Gap of a frustration-free condensate with 3 modes

N bosons with annihilators a, b, c have the Hamiltonian H/N, where H = B₁†B₁ + B₂†B₂ + B₃†B₃ and
B₁ = a² − 4bc
B₂ = ab − ac
B₃ = ac − 2bc
Bound the least nonzero level Δ as N → ∞.

All bounds are rounded outwards (lower ones down, upper ones up). The percentage width comes from the printed bounds.

H is a sum of positive terms hᵢⱼ, one for each pair of particles. On monomials in the creation operators it acts by differentiation, and is an integer matrix. Two particles: H = [[2,0,0,−4], [0,1,−1,0], [0,−1,2,−2], [−8,0,−2,20]] on a²,ab,ac,bc; and H = 0 on any other pair. So a pair term has norm at most 21.818.

Upper bounds. A condensate φ on which every B vanishes has zero energy. Move one boson to an eigenvector of the weighted sum of ∇B∇Bᵀ/|φ|². That state is an eigenstate of H/N up to an error of order 1/√N, so each nonzero eigenvalue x is at least Δ. For example, by amplitudes a:b:c,
0:1:0 has [[1,0,0], [0,0,0], [0,0,20]], x(x − 1)(x − 20) = 0, so Δ ≤ 1.
0:0:1 has [[2,−2,0], [−2,20,0], [0,0,0]], x(x² − 22x + 36) = 0, so Δ ≤ 11 − √85 ≤ 1.781.
2:1:1 has [[17,−18,−16], [−18,24,12], [−16,12,20]]/6, x(6x² − 61x + 84) = 0, so Δ ≤ (61 − √1705)/12 ≤ 1.643.

Lower bounds. H² sums products of pair terms that coincide (≥ 0), share one particle (T) or are disjoint (R ≥ 0). If T + tR ≥ κH for n particles and some fixed t, averaging over the n-subsets of N particles gives T + tR(n − 3)/(N − 3) ≥ κH(N − 2)/(n − 2). For large N the left side is at most H², so Δ ≥ κ/(n − 2). For n = 3, κ is the least generalized eigenvalue away from the zero mode. On the class of connected states on which H acts:
a³,a²b,a²c,ab²,abc,ac²,b²c,bc²: H = [[6,0,0,0,−4,0,0,0], [0,4,−2,0,0,0,−8,0], [0,−2,6,0,−2,0,0,−8], [0,0,0,2,−1,0,0,0], [−24,0,−4,−2,23,−2,−4,0], [0,0,0,0,−1,4,0,−4], [0,−8,0,0,−2,0,40,0], [0,0,−8,0,0,−4,0,40]], T = [[24,0,0,8,−28,8,16,0], [0,44,−14,0,10,0,−176,16], [0,−14,58,4,−14,20,24,−192], [24,0,4,2,−22,2,0,0], [−168,20,−28,−44,198,−48,−164,36], [24,0,20,2,−24,16,4,−88], [48,−176,24,0,−82,4,800,0], [0,16,−192,0,18,−88,0,808]], 69κ⁷ − 3629κ⁶ + 62807κ⁵ − 374128κ⁴ + 257933κ³ + 2079897κ² − 3237753κ + 1156788 = 0, κ = −2.366
That proves nothing.

Lower bounds on Δ as n grows. Knabe's version uses only the n-particle gap ε and the pair term's norm, and the other columns are κ/(n − 2):
n | largest matrix | gap ε of H ≥ | Knabe (ε − 21.818)/(n − 2) | t = 0 | t = 1 | t = 100 | seconds
3 | 8 | 1.631 | none | fails (≈ −2.4) | fails (≈ −2.4) | fails (≈ −2.4) | 0.01
4 | 13 | 2.804 | none | fails (≈ −0.89) | fails (≈ −0.23) | 0.560 | 0.02
5 | 19 | 3.858 | none | fails (≈ −0.24) | 0.362 | 0.889 | 0.01
7 | 34 | 5.892 | none | 0.286 | 0.715 | 0.972 | 0.02
10 | 64 | 8.921 | none | 0.474 | 0.847 | 0.985 | 0.04
15 | 134 | 13.93 | none | 0.569 | 0.912 | 0.9915 | 0.09
25 | 349 | 23.94 | 0.0922 | 0.630 | 0.952 | 0.9954 | 0.8

So 0.9954 ≤ Δ ≤ 1, a width of 0.46% of the upper bound. A worst state (uncertified) at n = 25, t = 100 has mean composition 4:96:≈0%, against 0:100:0% for the best condensate above.